Weighted Anderson clusters for a spin-(1, 3/2, ½, ½, ½) Heisenberg strip with five sites, two triangles, one square and one pendant spin per cell

Each cell n ∈ ℤ has spins aₙ, bₙ, cₙ, dₙ and fₙ of lengths 1, 3/2, ½, ½ and ½ (ħ = 1), and

H = Σₙ [aₙ·bₙ + aₙ·cₙ + cₙ·aₙ₊₁ + aₙ·dₙ + dₙ·aₙ₊₁ + bₙ·dₙ + dₙ·bₙ₊₁ + cₙ·fₙ].

Bound the ground-state energy per cell, e, by sharing each coupling among its copies in a finite cluster, equally and then optimally.

Gaps come from the printed, rounded bounds.

If the translates of K add up to H, then e is at least K's lowest level. All bounds are verified and rounded outwards. On the consecutive sites d₁, f₁, a₂, b₂, c₂, d₂, f₂, a₃ (written d₁…a₃), equal shares give

K = a₂·b₂ + a₂·c₂ + c₂·a₃ + a₂·d₂ + (1/2) (d₁·a₂ + d₂·a₃) + b₂·d₂ + d₁·b₂ + c₂·f₂.

The lowest sectors of K begin at −5.4913 for total spin 0 (24 multiplets), −5.4913 for 1 (59), −5.379 for 2 (65) and −4.006 for 3 (47). So e ≥ −5.492.

On average the two lowest multiplets have ⟨d₁·a₂⟩ = 0.38 and ⟨d₂·a₃⟩ = −0.90. To first order, moving part of a positive coupling to a copy with a higher mean raises the mean level. Optimizing and rounding gives

K = a₂·b₂ + a₂·c₂ + c₂·a₃ + a₂·d₂ + 1.1 d₁·a₂ − 0.1 d₂·a₃ + b₂·d₂ + d₁·b₂ + c₂·f₂.

The lowest sectors of K begin at −5.118 for total spin 0, −5.149 for 1, −5.149 for 2 and −3.889 for 3. So e ≥ −5.149. These shares leave f₁ out altogether. This cluster's −5.144 in the table below uses the shares before rounding.

Matrix-product states of bond dimension χ give e ≤ −4.189 (χ = 2), −4.683 (χ = 4), −4.744 (χ = 8), −4.763 (χ = 16), −4.770 (χ = 32) and −4.771 (χ = 48). For 9 of the 16 clusters tried, picked by their results, the table has the lower bound with equal shares, that level's total spin, and the bound with optimized shares. A gap is the distance to −4.771 as a fraction of |e| ≈ 4.771.

cluster | spins | states | equal shares | total spin | gap | optimized | gap | time
a₁…b₂ | 7 | 1152 | −4.997 | ½ | 4.7% | −4.997 | 4.7% | 0.02 s
c₁…f₂ | 8 | 768 | −5.341 | ½ | 12% | −5.341 | 12% | 0.01 s
d₁…a₃ | 8 | 1152 | −5.492 | degenerate | 15% | −5.144 | 7.8% | 0.04 s
b₁…d₂ | 8 | 1536 | −5.278 | 3/2 | 11% | −5.265 | 10% | 0.04 s
a₁…c₂ | 8 | 2304 | −5.062 | 1 | 6.1% | −4.959 | 3.9% | 0.07 s
f₁…b₃ | 8 | 2304 | −4.997 | degenerate | 4.7% | −4.997 | 4.7% | 0.03 s
a₁…d₂ | 9 | 4608 | −5.280 | ½ | 11% | −4.941 | 3.6% | 0.2 s
a₁…f₂ | 10 | 9216 | −5.247 | 0 | 10% | −4.940 | 3.5% | 0.5 s
c₁…c₃ | 11 | 18432 | −5.135 | ½ | 7.6% | −4.917 | 3.1% | 1 s

So −4.917 ≤ e ≤ −4.771. The lower bound comes from the row c₁…c₃, by a separate certificate that is not printed. The cluster c₁…f₂, which cuts a₁·c₁, a₁·d₁, b₁·d₁ on the left and c₂·a₃, d₂·a₃, d₂·b₃ on the right, leaves an optimized gap of 0.570, which is 3.0 times the 0.188 of a₁…c₂, which cuts c₀·a₁, d₀·a₁, d₀·b₁ on the left and c₂·a₃, a₂·d₂, b₂·d₂, c₂·f₂ on the right. On a₁…c₂ optimizing gains 0.103. With the rest kept equal, reweighting aₙ·bₙ alone recovers 78% of the unrounded gain; aₙ·cₙ alone, 90% (separate gains need not add up).

On c₁…c₃, the rounded shares below, listed from left to right, prove e ≥ −4.921. This cluster's −4.917 in the table above uses the shares before rounding. At the optimum, some state of the lowest level gives all copies of a term one mean. The means are uncertified.

term | copies' means at equal shares | new shares | common mean at the optimum | trial state
aₙ·bₙ | −1.41, −2.13 | 0.62, 0.38 | −2.104 | −2.119
aₙ·cₙ | −0.65, −0.76 | 0.86, 0.14 | −0.576 | −0.552
cₙ·aₙ₊₁ | −0.70, −0.49 | 0.19, 0.81 | −0.585 | −0.552
aₙ·dₙ | 0.21 | 1 | 0.297 | 0.360
dₙ·aₙ₊₁ | 0.26, 0.10 | 0.34, 0.66 | 0.345 | 0.360
bₙ·dₙ | −1.17 | 1 | −0.908 | −0.906
dₙ·bₙ₊₁ | −1.23, −0.40 | 0.2, 0.8 | −0.932 | −0.906
cₙ·fₙ | −0.49, −0.43 | 0.04, 0.96 | −0.453 | −0.458

With coupling J on cₙ·fₙ, the cluster d₁…a₃ has these rounded best shares. The upper bounds use χ ≤ 16.

J | equal-share bound | shares of dₙ·aₙ₊₁ | e ≥ | e ≤
0.25 | −5.288 | 1.2, −0.2 | −4.968 | −4.489
0.5 | −5.331 | 1.2, −0.2 | −5.020 | −4.563
1.5 | −5.726 | 1, 0 | −5.369 | −5.014
2 | −6.007 | 1, 0 | −5.614 | −5.300